Mean-field theory and entanglement in the transverse-field Ising model on a square

Each site has a spin ½ with Pauli matrices X, Y, Z, and a string is a product of these. Is the lowest energy of a product of single-site states also a lower bound on the lowest eigenvalue E₀?
  (a) H = 2Z₁Z₂ − 2Z₁Z₄ − 2Z₂Z₃ − 2Z₃Z₄ − 5X₁ − 5X₂ − 2X₃ − 4X₄
  (b) H = −Z₁Z₂ − 3Z₁Z₄ − 3Z₂Z₃ − Z₃Z₄ − 2X₁ − 2X₂ − 2X₃ − 2X₄

Bounds are rounded outwards (lower ones down, upper ones up). Percentages come from the rounded numbers as printed.

(a) Such a product, with Bloch vectors (xᵢ, yᵢ, zᵢ), has the energy E = 2z₁z₂ − 2z₁z₄ − 2z₂z₃ − 2z₃z₄ − 5x₁ − 5x₂ − 2x₃ − 4x₄. Each vector has length at most 1, so with one Lagrange multiplier for each site,
  L = 5(x₁² + z₁²) + 5(x₂² + z₂²) + 2(x₃² + z₃²) + 4(x₄² + z₄²) ≤ 16,
and completing the squares gives
  2E + L + 16 = 5(x₁ − 1)² + 5(x₂ − 1)² + 2(x₃ − 1)² + 4(x₄ − 1)² + 2(−z₂ + z₃ − z₄)² + 2(−z₁ − z₂ + z₄)² + 3z₁² + z₂².
So every product of single-site states, and every mixture of them, has E ≥ −(16 + 16)/2 = −16.

Now allow entanglement, and start from the state with X₁ = X₂ = X₃ = X₄ = 1. With c = cos θ and s = sin θ, U = exp(iθG/2) has U†PU = cP + i·sPG if P anticommutes with G. Apply U in turn for
  G = Z₃Y₄, c₁ = 24/25, s₁ = 7/25
  G = Y₂Z₃, c₂ = 24/25, s₂ = 7/25
  G = Z₁Y₄, c₃ = 40/41, s₃ = 9/41
  G = Z₁Y₂, c₄ = 40/41, s₄ = −9/41
Only products of the fixed strings have nonzero means in the starting state, so ⟨Z₁Z₂⟩ = c₂s₄ = −216/1025, ⟨Z₁Z₄⟩ = c₁s₃ = 216/1025, ⟨Z₂Z₃⟩ = s₂c₄ = 56/205, ⟨Z₃Z₄⟩ = s₁c₃ = 56/205, ⟨X₁⟩ = c₃c₄ = 1600/1681, ⟨X₂⟩ = c₂c₄ = 192/205, ⟨X₃⟩ = c₁c₂ = 576/625, ⟨X₄⟩ = c₁c₃ = 192/205. This gives ⟨H⟩ = 2·(−216/1025) − 2·(216/1025) − 2·(56/205) − 2·(56/205) − 5·(1600/1681) − 5·(192/205) − 2·(576/625) − 4·(192/205) ≤ −16.9671. That is 6.0% deeper than the bound on products. So mean-field theory gives no lower bound, and every ground state is entangled.

On any set of mutually anticommuting strings P, Σ⟨P⟩² ≤ 1, because the operator Σ⟨P⟩P has the mean Σ⟨P⟩² and squares to that same number. These inequalities can be added with weights. The weighted sets
  3 × {Z₁Z₂, X₁}
  1 × {Z₁Z₂, X₂}
  4 × {Z₂Z₃, X₂}
  2 × {Z₁Z₄, X₁}
  2 × {Z₁Z₄, X₄}
  2 × {Z₃Z₄, X₃}
  2 × {Z₃Z₄, X₄}
add up to 4⟨Z₁Z₂⟩² + 4⟨Z₁Z₄⟩² + 4⟨Z₂Z₃⟩² + 4⟨Z₃Z₄⟩² + 5⟨X₁⟩² + 5⟨X₂⟩² + 2⟨X₃⟩² + 4⟨X₄⟩² ≤ 16. By Cauchy–Schwarz, with each squared coupling divided by its coefficient in that sum,
  ⟨H⟩² ≤ 16·(4/4 + 4/4 + 4/4 + 4/4 + 25/5 + 25/5 + 4/2 + 16/4) = 320,
so all states have ⟨H⟩ ≥ −8√5 ≥ −17.8886.

Hence −17.8886 ≤ E₀ ≤ −16.9671, a gap of 5.4% of the trial energy's depth below the spectrum's mean (at 0). Numerically (uncertified) E₀ ≈ −16.9786, so the lower bound has 99% of the slack.

(b) Here E = −z₁z₂ − 3z₁z₄ − 3z₂z₃ − z₃z₄ − 2x₁ − 2x₂ − 2x₃ − 2x₄. With
  L = 4(x₁² + z₁²) + 4(x₂² + z₂²) + 4(x₃² + z₃²) + 4(x₄² + z₄²) ≤ 16,
we have
  2E + L + 4 = (2x₁ − 1)² + (2x₂ − 1)² + (2x₃ − 1)² + (2x₄ − 1)² + (1/4)(4z₁ − z₂ − 3z₄)² + (1/4)(−3z₂ + 4z₃ − z₄)² + (3/2)(z₂ − z₄)².
So every product of single-site states has E ≥ −(16 + 4)/2 = −10.

Now allow entanglement, and take these blocks side by side (unnormalized, with Z = 1 on ↑):
  3|↑↑⟩ + |↑↓⟩ + |↓↑⟩ + |↓↓⟩ on sites 1 and 4, with ⟨X₁⟩ = ⟨Z₁⟩ = ⟨X₄⟩ = ⟨Z₄⟩ = ⟨Z₁Z₄⟩ = 2/3
  3|↑↑⟩ + |↑↓⟩ + |↓↑⟩ + |↓↓⟩ on sites 2 and 3, with ⟨X₂⟩ = ⟨Z₂⟩ = ⟨X₃⟩ = ⟨Z₃⟩ = ⟨Z₂Z₃⟩ = 2/3
A term's mean is the product of its parts' means in the blocks. This gives ⟨H⟩ = −(2/3)·(2/3) − 3·(2/3) − 3·(2/3) − (2/3)·(2/3) − 2·(2/3) − 2·(2/3) − 2·(2/3) − 2·(2/3) = −92/9 ≤ −10.2222. That is 2.2% deeper than the bound on products, so the ground state is entangled.

The weighted sets
  1 × {Z₁Z₂, X₁}
  2 × {Z₂Z₃, X₂}
  1 × {Z₂Z₃, X₃}
  1 × {Z₁Z₄, X₁}
  2 × {Z₁Z₄, X₄}
  1 × {Z₃Z₄, X₃}
add up to ⟨Z₁Z₂⟩² + 3⟨Z₁Z₄⟩² + 3⟨Z₂Z₃⟩² + ⟨Z₃Z₄⟩² + 2⟨X₁⟩² + 2⟨X₂⟩² + 2⟨X₃⟩² + 2⟨X₄⟩² ≤ 8. By Cauchy–Schwarz,
  ⟨H⟩² ≤ 8·(1 + 9/3 + 9/3 + 1 + 4/2 + 4/2 + 4/2 + 4/2) = 128,
so all states have ⟨H⟩ ≥ −8√2 ≥ −11.3138.

Hence −11.3138 ≤ E₀ ≤ −10.2222, a gap of 11% of the trial energy's depth below the spectrum's mean (at 0). Numerically E₀ ≈ −10.5830, so the lower bound has 67% of the slack.